Charge transfer with three strictly correlated electrons on 11 sites of a triangular lattice

A finite lattice model has three electrons, at most one per site. Along two unit vectors at 60°, the sites are A (2,0), B (1,1), C (2,1), D (3,1), E (1,2), F (2,2), G (3,2), H (0,3), J (1,3), K (2,3), L (1,4):

   A
  B C D
   E F G
  H J K
     L

The Coulomb pair energy 36/r is rounded to w = 36, 21, 18, 14, 12, 10 at squared distances r² = 1, 3, 4, 7, 9, 13. For 0 ≤ x ≤ 0.5 the mean occupations are ρ = A 0.55 − x, B 0.3, C 0.35, D 0.4, E 0.25, F 0.25, G 0.5 − x, H x, J 0.2, K 0.2, L x. A plan is a mixture of configurations (lists of occupied sites) with these means, and V(x) is the least mean repulsion of any plan.

The pair energies are
   B  C  D  E  F  G  H  J  K  L
A 36 36 21 21 18 14 14 14 12 10
B    36 18 36 21 14 21 18 14 12
C       36 36 36 21 18 21 18 14
D          21 36 36 14 18 21 14
E             36 18 36 36 21 18
F                36 21 36 36 21
G                   14 21 36 18
H                      36 18 21
J                         36 36
K                            36

Lower bounds. For a potential u on the sites, let c be the least of repulsion minus summed u over the 165 configurations. Averaging over a plan gives V(x) ≥ c + Σ u_i ρ_i(x), a line of slope u_H + u_L − u_A − u_G. Each u below is optimal at the stated x, and a configuration that attains c is in brackets.
1. At x = 0, u = (19, 19, 39, 26, 21, 33, 16, 1, 11, 11, 0) has c = 71 − 74 = −3 (ACG) and Σuρ = 66.1 − 34x, so V ≥ 63.1 − 34x.
2. At x = 0.5, u = (0, 10, 20, 9, 30, 30, 8, 19, 31, 11, 10) has c = 53 − 49 = 4 (AFH) and Σuρ = 41 + 21x, so V ≥ 45 + 21x.
3. Lines 1 and 2 cross at x ≈ 0.33, where u = (10, 15, 31, 19, 25, 30, 9, 4, 11, 10, 0) has c = 63 − 54 = 9 (ADE) and Σuρ = 50.9 − 15x, so V ≥ 59.9 − 15x.
4. Lines 1 and 3 cross at x ≈ 0.17, where u = (16, 19, 38, 23, 26, 35, 13, 4, 14, 13, 0) has c = 63 − 65 = −2 (ADE) and Σuρ = 64.15 − 25x, so V ≥ 62.15 − 25x.
5. Lines 2 and 3 cross at x ≈ 0.41, where u = (1, 6, 20, 5, 19, 19, 0, 4, 14, 1, 0) has c = 49 − 20 = 29 (AEL) and Σuρ = 23.85 + 3x, so V ≥ 52.85 + 3x.
6. Lines 1 and 4 cross at x ≈ 0.11, where u = (18, 20, 39, 24, 25, 35, 14, 4, 14, 13, 0) has c = 66 − 70 = −4 (ACK) and Σuρ = 66.55 − 28x, so V ≥ 62.55 − 28x.
7. Lines 3 and 4 cross at x ≈ 0.23, where u = (11, 16, 33, 21, 26, 33, 11, 4, 12, 11, 0) has c = 63 − 58 = 5 (ADE) and Σuρ = 55.65 − 18x, so V ≥ 60.65 − 18x.
8. Lines 3 and 5 cross at x ≈ 0.39, where u = (10, 15, 31, 16, 25, 27, 6, 4, 11, 7, 0) has c = 63 − 51 = 12 (ADE) and Σuρ = 46.85 − 12x, so V ≥ 58.85 − 12x.
9. Lines 2 and 5 cross at x ≈ 0.44, where u = (0, 10, 20, 5, 28, 24, 4, 13, 23, 5, 4) has c = 53 − 37 = 16 (AFH) and Σuρ = 32.6 + 13x, so V ≥ 48.6 + 13x.
10. Lines 1 and 6 cross at x ≈ 0.09, where u = (19, 20, 39, 25, 22, 33, 15, 2, 12, 11, 0) has c = 66 − 69 = −3 (ACK) and Σuρ = 65.95 − 32x, so V ≥ 62.95 − 32x.
11. Lines 4 and 7 cross at x ≈ 0.21, where u = (13, 16, 35, 23, 26, 35, 13, 4, 14, 13, 0) has c = 63 − 62 = 1 (ADE) and Σuρ = 60.55 − 22x, so V ≥ 61.55 − 22x.

Upper bounds. At both ends, and wherever the highest line changes, a plan attains it:
x = 0: 0.25 AEG + 0.2 BDF + 0.15 CGJ + 0.1 ACG + 0.1 ACK + 0.1 BDK + 0.05 ADF + 0.05 ADJ costs 0.25·53 + 0.2·75 + 0.15·63 + 0.1·71 + 0.1·66 + 0.1·53 + 0.05·75 + 0.05·53 = 63.1.
Lines 1 and 10, x = 0.15/2 = 0.075: 0.175 AEG + 0.175 BDF + 0.15 CGJ + 0.1 ACK + 0.1 BDK + 0.075 ADE + 0.075 AFL + 0.075 CGH + 0.05 ADJ + 0.025 BCG costs 0.175·53 + 0.175·75 + 0.15·63 + 0.1·66 + 0.1·53 + 0.075·63 + 0.075·49 + 0.075·53 + 0.05·53 + 0.025·71 = 60.55.
Lines 10 and 6, x = 0.4/4 = 0.1: 0.15 AEG + 0.15 BDF + 0.15 CGJ + 0.1 ACK + 0.1 ADE + 0.1 AFL + 0.1 BDK + 0.1 CGH + 0.05 BDJ costs 0.15·53 + 0.15·75 + 0.15·63 + 0.1·66 + 0.1·63 + 0.1·49 + 0.1·53 + 0.1·53 + 0.05·54 = 59.75.
Lines 6 and 4, x = 0.4/3 = 2/15: 11/60 CGJ + 1/6 ADE + 2/15 AFL + 2/15 BDK + 0.1 CGH + 1/12 AEG + 1/12 BDF + 1/15 BCK + 1/30 AFH + 1/60 BDJ costs (11/60)·63 + (1/6)·63 + (2/15)·49 + (2/15)·53 + 0.1·53 + (1/12)·53 + (1/12)·75 + (1/15)·68 + (1/30)·53 + (1/60)·54 = 3529/60.
Lines 4 and 11, x = 0.6/3 = 0.2: 0.2 AFL + 0.2 CGH + 0.15 BDJ + 0.1 ADE + 0.1 BDK + 0.1 CEK + 0.05 AEG + 0.05 BDF + 0.05 CGJ costs 0.2·49 + 0.2·53 + 0.15·54 + 0.1·63 + 0.1·53 + 0.1·75 + 0.05·53 + 0.05·75 + 0.05·63 = 57.15.
Lines 11 and 7, x = 0.9/4 = 0.225: 0.225 CGH + 0.2 AFL + 0.2 BDJ + 0.1 CEK + 0.075 ADE + 0.075 BDK + 0.05 AEG + 0.025 BDF + 0.025 CFL + 0.025 DEK costs 0.225·53 + 0.2·49 + 0.2·54 + 0.1·75 + 0.075·63 + 0.075·53 + 0.05·53 + 0.025·75 + 0.025·71 + 0.025·63 = 56.6.
Lines 7 and 3, x = 0.75/3 = 0.25: 0.25 CGH + 0.2 AFL + 0.2 BDJ + 0.1 ADE + 0.1 CEK + 0.05 BDK + 0.05 BFL + 0.05 DEK costs 0.25·53 + 0.2·49 + 0.2·54 + 0.1·63 + 0.1·75 + 0.05·53 + 0.05·54 + 0.05·63 = 56.15.
Lines 3 and 8, x = 1.05/3 = 0.35: 0.2 BDJ + 0.15 CGH + 0.15 CHK + 0.15 DEL + 0.1 AFL + 0.1 BFL + 0.05 ADE + 0.05 AFH + 0.05 CEK costs 0.2·54 + 0.15·53 + 0.15·54 + 0.15·53 + 0.1·49 + 0.1·54 + 0.05·63 + 0.05·53 + 0.05·75 = 54.65.
Lines 8 and 5, x = 6/15 = 0.4: 0.2 BDJ + 0.2 CHK + 0.2 DEL + 0.1 AFH + 0.1 BFL + 0.1 CGH + 0.05 AFL + 0.05 CEL costs 0.2·54 + 0.2·54 + 0.2·53 + 0.1·53 + 0.1·54 + 0.1·53 + 0.05·49 + 0.05·68 = 54.05.
Lines 5 and 9, x = 4.25/10 = 0.425: 0.225 DEL + 0.2 CHK + 0.175 BDJ + 0.125 AFH + 0.125 BFL + 0.05 CGH + 0.05 CHL + 0.025 CEL + 0.025 CGJ costs 0.225·53 + 0.2·54 + 0.175·54 + 0.125·53 + 0.125·54 + 0.05·53 + 0.05·53 + 0.025·68 + 0.025·63 = 54.125.
Lines 9 and 2, x = 3.6/8 = 0.45: 0.25 DEL + 0.2 CHK + 0.15 BDJ + 0.1 AFH + 0.1 BFL + 0.1 CHL + 0.05 BFH + 0.05 CGJ costs 0.25·53 + 0.2·54 + 0.15·54 + 0.1·53 + 0.1·54 + 0.1·53 + 0.05·63 + 0.05·63 = 54.45.
x = 0.5: 0.25 DEL + 0.2 CHK + 0.15 BDJ + 0.15 CHL + 0.05 AFH + 0.05 BFH + 0.05 BFJ + 0.05 BFL + 0.05 FHL costs 0.25·53 + 0.2·54 + 0.15·54 + 0.15·53 + 0.05·53 + 0.05·63 + 0.05·75 + 0.05·54 + 0.05·63 = 55.5.
Mixing neighbouring plans attains it in between, so V is exact throughout. Its greatest sag below its end-to-end chord is 3.15, and relative to that the largest gap was 97% with 2 lines, 18% with 3, 13% with 4, 4.0% with 5 to 7, 3.5% with 8 and 1.4% with 9 or 10.

At a kink two potentials are optimal, so their difference stops a combination of counts n from fluctuating:
x | slope | in every optimal plan
0.075 | −34 → −32 | n(BEHJ) − n(DG) = 0
0.1 | −32 → −28 | n(E) − 2n(BCL) − 3n(ADG) = −5, and also n(BCEL) = 1
2/15 | −28 → −25 | n(E) − n(BCDG) − 2n(A) = −2
0.2 | −25 → −22 | n(ABC) = 1
0.225 | −22 → −18 | n(BEHL) = 1
0.25 | −18 → −15 | n(HL) − n(CDG) − 2n(F) = −1
0.35 | −15 → −12 | n(DFGK) = 1
0.4 | −12 → 3 | 9n(J) + 6n(HL) − 2n(F) − 3n(AB) − 5n(CD) = 1, and also n(HJL) = 1
0.425 | 3 → 13 | 5n(EHJ) + n(F) − 4n(CD) − 5n(A) = 1
0.45 | 13 → 21 | n(J) − n(DG) − 2n(E) − 3n(ABC) = −3, and also n(ABCE) = 1
For any bias b between −12 and 3, V(x) − bx is least at x = 0.4.